Sturmian bounds for LiHeH₄⁸⁺ as a piece of the body-centred cubic lattice

Nuclei 1–6, of charges 2, 1, 1, 1, 3, 1, are fixed at (0,1,1), (1,0,0), (1,0,2), (1,2,2), (2,1,1) and (3,2,2), in units of 2/√3. An electron in ℝ³, at distances r₁, …, r₆ from them, has H = −½Δ − 2/r₁ − 1/r₂ − 1/r₃ − 1/r₄ − 3/r₅ − 1/r₆ in atomic units. We enclose its ground energy E.

Bounds are rounded outwards (lower ones down, upper ones up), and the ratios Mv/v up for E's lower bound and down for its upper one. Gaps and percentages of −E come from the printed bounds.

The point group is C₁, and no two sites are equivalent. The table gives the distances Rᵢⱼ, the potential of the other charges Zⱼ, and ⟨H⟩ (rounded up) in each nucleus's own 1s orbital. Distances, overlaps and matrices are shown rounded, but used unrounded.
site | to 1 | to 2 | to 3 | to 4 | to 5 | to 6 | Σ Zⱼ/Rᵢⱼ | 1s energy
1 | 0 | 2 | 2 | 2 | 2.31 | 3.83 | 3.06 | −5.05
2 | 2 | 0 | 2.31 | 3.27 | 2 | 4 | 3.49 | −3.83
3 | 2 | 2.31 | 0 | 2.31 | 2 | 3.27 | 3.67 | −4.00
4 | 2 | 3.27 | 2.31 | 0 | 2 | 2.31 | 3.67 | −4.00
5 | 2.31 | 2 | 2 | 2 | 0 | 2 | 2.87 | −7.36
6 | 3.83 | 4 | 3.27 | 2.31 | 2 | 0 | 3.01 | −3.41
Site 5 gives E ≤ −7.36, and merging all 9 units of charge gives E ≥ −40.5.

In the inner product of −½Δ + k²/2, k/rᵢ = Σₙ Pᵢₙ/n, where Pᵢₙ projects on the n² Sturmians of shell n about site i (hydrogen orbitals, all with exponent k). So H ≥ −k²/2 exactly when K = Σ ZᵢPᵢₙ/n is at most k (Birman–Schwinger). Past shell N, replacing 1/n by 1/(N+1) raises K and gives a lower bound on E, while replacing it by 0 gives an upper bound. As Σₙ Pᵢₙ = 1, either leaves a finite matrix.

For N = 1, K ≤ 4.5 + ½Σ ZᵢPᵢ₁, and that sum's nonzero eigenvalues are those of Mᵢⱼ = S(Rᵢⱼ)Zⱼ, with the overlap S(R) = (1+kR)e^(−kR). For a positive v, the top one lies between the least and greatest (Mv)ᵢ/vᵢ (Collatz–Wielandt). At k = 6.1, S(2) = 6.6×10⁻⁵ and the rest are under 0.0005. With v = 1 the greatest ratio is 3.001. So K ≤ 4.5 + 3.001/2 ≤ 6.1, and E ≥ −18.605.
For the upper bound, K ≥ Σ ZᵢPᵢ₁. At k = 2.95, S(2) = 0.019, S(2.31) = 0.0086, S(3.27) = 0.00070 and the rest are under 0.0005. With v = 1 on {5} alone the least ratio is 3.000. So K reaches 3.000 ≥ 2.95, and E ≤ −4.35125.

More shells, with k tuned, give these bounds in interval arithmetic.
N | functions | tail 9/(N+1) | lower | upper | gap/(−E) | time
1 | 6 | 9/2 | −18.1 | −4.5 | 190% | 20 ms
2 | 30 | 3 | −12.6 | −4.5 | 113% | 20 ms
3 | 84 | 9/4 | −10.2 | −5.0 | 73% | 30 ms
4 | 180 | 9/5 | −8.87 | −5.72 | 44% | 50 ms
6 | 546 | 9/7 | −7.89 | −6.77 | 16% | 0.2 s
8 | 1224 | 1 | −7.62 | −7.07 | 7.7% | 1.3 s
9 | 1710 | 9/10 | −7.56 | −7.15 | 5.7% | 2.5 s
From N = 6 to 9 the gap falls like N^−2.5. At N = 9 the printed upper bound still doesn't beat site 5's single orbital, −7.36. An uncertified Ritz calculation in 312 Gaussians gives −7.38.

A cut only misprices the weight beyond it. Here, uncertified, are the N = 9 trial state's weights ⟨Pᵢₙ⟩ in percent, the Gaussians' ⟨1/rᵢ⟩ = −∂E/∂Zᵢ, and the same derivative of the N = 2 lower bound.
site | n=1 | 2 | 3 | 4 | 5 | 6 | 7 | 8 | n>8 | ⟨1/rᵢ⟩ | at N=2
1 | <0.1 | 0.3 | 1.7 | 7.9 | 19.6 | 23.6 | 13.7 | 8.0 | 25.2 | 0.442 | 1.67
2 | <0.1 | 0.5 | 4.2 | 15.6 | 26.7 | 19.3 | 8.8 | 6.2 | 18.7 | 0.504 | 1.67
3 | 0.1 | 0.6 | 4.6 | 16.4 | 26.7 | 18.4 | 8.5 | 6.1 | 18.6 | 0.509 | 1.67
4 | 0.1 | 0.6 | 4.5 | 16.4 | 26.8 | 18.5 | 8.5 | 6.1 | 18.5 | 0.508 | 1.67
5 | 89.3 | 9.9 | 0.7 | 0.1 | <0.1 | <0.1 | <0.1 | <0.1 | <0.1 | 2.98 | 5.00
6 | <0.1 | 0.4 | 3.5 | 14.3 | 26.6 | 20.8 | 9.3 | 6.2 | 18.9 | 0.497 | 1.67
So ⟨−½Δ⟩ ≈ −7.382 + 2×0.442 + 0.504 + 0.509 + 0.508 + 3×2.98 + 0.497 ≈ 4.5. Cutting only some sites from 6 shells to 2 drops the lower bound from −7.886 to −9.235 for {1} (19% of −E), −8.497 for {6} (8.5%), −8.494 for {2} (8.5%), −8.492 for {3} (8.5%), −8.492 for {4} (8.5%) and −7.886 for {5} (the same to these digits).

Changing the charge of {5}, at N = 6:
charge | E
0.75 | [−4.31, −3.94]
1.5 | [−4.70, −4.36]
2.25 | [−5.66, −5.23]
3 | [−7.89, −6.77]
3.75 | [−10.9, −8.7]
4.5 | [−14.5, −11.1]
E is concave in it, with slope −⟨1/r₅⟩. So the chords from 3 to 2.25 and 4.5 prove 1.4 ≤ ⟨1/r₅⟩ ≤ 5.16.